Bounds on the magnetization curve of the spin-1 Heisenberg antiferromagnet on a bond-depleted simple cubic lattice, J = (3/4, 1/2, 1, 1/4)

Spins 1 sit on an infinite simple cubic lattice with 1/3 of its bonds removed. Its 3D cell has four sites (A1, A2, B1, B2), and A2(1,0,−1) is A2 shifted by (1,0,−1) cells. Each cell's eight bonds form four symmetry classes:
class 1, J₁ = 3/4: A1–A2, A1–A2(1,0,−1) (making chains)
class 2, J₂ = 1/2: A1–B2(0,1,−1), A2–B1 (making dimers)
class 3, J₃ = 1: B1–B2, B1–B2(−1,0,−1) (making chains)
class 4, J₄ = 1/4: A1–A2(1,0,0), A1–A2(0,0,−1) (making chains)
H = Σ J Sᵢ·Sⱼ − h Σ Sᶻᵢ counts each bond once, with ħ = 1. Bound the ground-state energy per site e at every h ≥ 0, and the field h* at which all spins become polarized.

Decimal bounds and ranges are rounded outwards (lower ends down, upper ends up). Gaps come from the rounded bounds.

Let c₁, c₂, c₃, c₄ be the mean of ⟨S·S⟩ over each class, and m that of ⟨Sᶻ⟩, which by site letter is m = (1/2)m(A) + (1/2)m(B). Then e = (3/8)c₁ + (1/4)c₂ + (1/2)c₃ + (1/8)c₄ − hm. A piece with total spin T has Tᶻ ≤ T, so any rising line under its levels, plotted against T, is an operator inequality in Tᶻ. Averaged over the piece's symmetry copies, it holds for these means in any state. S₁, S₂, … are a piece's spins as listed, and a sum of spins shares its letter with its quantum number.

The bond A1–A2 has levels −2, −1, 1 at T = 0, 1, 2, so c₁ ≥ max[−2, 2m(A) − 2, 4m(A) − 3].
The bond A1–B2(0,1,−1) likewise gives c₂ ≥ max[−2, m(A) + m(B) − 2, 2m(A) + 2m(B) − 3].
The bond B1–B2 likewise gives c₃ ≥ max[−2, 2m(B) − 2, 4m(B) − 3].
The bond A1–A2(1,0,0) likewise gives c₄ ≥ max[−2, 2m(A) − 2, 4m(A) − 3].
(a) On the three-arm star {B1, A2, B2, B2(−1,0,−1)}, K = S₂+S₃+S₄ and T = S₁+K give S₁·K = (1/2)T(T+1) − (1/2)K(K+1) − 1. Its lowest level for each T is −2, −3, −4, −1, 3 at T = 0, 1, 2, 3, 4, and Tᶻ averages to m(A) + 3m(B). So
  c₂ + 2c₃ ≥ max[−4, 3m(A) + 9m(B) − 10, 4m(A) + 12m(B) − 13].
(b) The three-arm star {A1, A2, A2(1,0,0), A2(1,0,−1)} has the levels of (a), and Tᶻ averages to 4m(A). So
  2c₁ + c₄ ≥ max[−4, 12m(A) − 10, 16m(A) − 13].
(c) On the square {A1, A1(1,0,0), A2(1,0,0), A2(1,0,−1)} (opposite corners first), K = S₁+S₂, L = S₃+S₄ and T = K+L give K·L = (1/2)T(T+1) − (1/2)L(L+1) − (1/2)K(K+1). Its lowest level for each T is −6, −5, −3, 0, 4 at T = 0, 1, 2, 3, 4, and Tᶻ averages to 4m(A). So
  2c₁ + 2c₄ ≥ max[−6, 4m(A) − 6, 8m(A) − 7, 12m(A) − 9, 16m(A) − 12].
(d) The three-arm star {A1, A2, A2(1,0,−1), B2(0,1,−1)} has the levels of (a), and Tᶻ averages to 3m(A) + m(B). So
  2c₁ + c₂ ≥ max[−4, 9m(A) + 3m(B) − 10, 12m(A) + 4m(B) − 13].

Minimizing e under these, with c₁ ≤ 1, c₂ ≤ 1, c₃ ≤ 1, c₄ ≤ 1, |m(A)| ≤ 1 and |m(B)| ≤ 1, gives a broken line:
h | optimal c₁, c₂, c₃, c₄ | optimal m(A), m(B) | e ≥
0 to 1/4 | −2, 0, −2, 0 | 0, 0 | −7/4
1/4 to 1 | −3/2, −1, −3/2, −1 | 1/4, 1/4 | −27/16 − (1/4)h
1 to 5/2 | −4/3, −4/3, −4/3, −5/6 | 1/3, 1/3 | −77/48 − (1/3)h
5/2 to 9/2 | −1, −1, −1, −1/2 | 1/2, 1/2 | −19/16 − (1/2)h
9/2 to 5 | 0, −1/2, −1, 0 | 3/4, 1/2 | −5/8 − (5/8)h
above 5 | 1, 1, 1, 1 | 1, 1 | 5/4 − h
As e is concave in h, and its slope is at least −1, only the corners need proof, each by a positive combination of the inequalities. For example:
  h = 0: e = (1/8)c₁ + (1/4)(c₂ + 2c₃) + (1/8)(2c₁ + c₄) ≥ −1/4 − 1 − 1/2 = −7/4
  h = 5/2: e = (1/4)(c₁ − 2m(A)) + (1/4)(c₂ − m(A) − m(B)) + (1/2)(c₃ − 2m(B)) + (1/8)(c₁ + c₄ − 4m(A)) ≥ −1/2 − 1/2 − 1 − 7/16 = −39/16
  h = 5: e = (3/8)(c₁ − 4m(A)) + (1/4)(c₂ − 2m(A) − 2m(B)) + (1/2)(c₃ − 4m(B)) + (1/8)(c₄ − 4m(A)) ≥ −9/8 − 3/4 − 3/2 − 3/8 = −15/4

Trial states give upper bounds. In the cone state the spins have azimuth 0° at A1, 180° at A2, 0° at B1, 180° at B2 in every cell, and one polar angle θ. So e ≤ −(5/4) sin²θ + (5/4) cos²θ − h cos θ, which is least at cos θ = (1/5)h, up to 1.
State 1 has A1 and B1 down and the rest up: c₁ = −1, c₂ = −1, c₃ = −1, c₄ = −1 and m = 0, so e ≤ −5/4.
State 2 has all spins up: c₁ = 1, c₂ = 1, c₃ = 1, c₄ = 1 and m = 1, so e ≤ 5/4 − h.

The pieces are added one at a time below. Gaps are relative to 1.250, the size of the trial energy at h = 0. The last column is what the inequalities allow once e is at most the trial energy, before that is rounded.
h | e ≥ from bonds | with (a) | with (b) | with (c) | with (d) | e ≤ | gap | m over its saturated value
0 | −2.500 | −2.000 | −1.750 | −1.750 | −1.750 | −1.250 (state 1) | 40% | ≤ 0.48
1 | −2.500 | −2.200 | −2.000 | −1.988 | −1.938 | −1.350 (cone) | 47% | ≤ 0.60
2 | −2.500 | −2.400 | −2.334 | −2.288 | −2.271 | −1.650 (cone) | 50% | ≤ 0.70
3 | −2.750 | −2.750 | −2.750 | −2.688 | −2.688 | −2.150 (cone) | 43% | 0.14 to 0.80
4 | −3.250 | −3.250 | −3.250 | −3.188 | −3.188 | −2.850 (cone) | 27% | 0.30 to 0.90

Above h = 5 the lower bound equals the polarized state's energy, so h* ≤ 5. The cone is lower than that state up to h = 5. So h* = 5 exactly.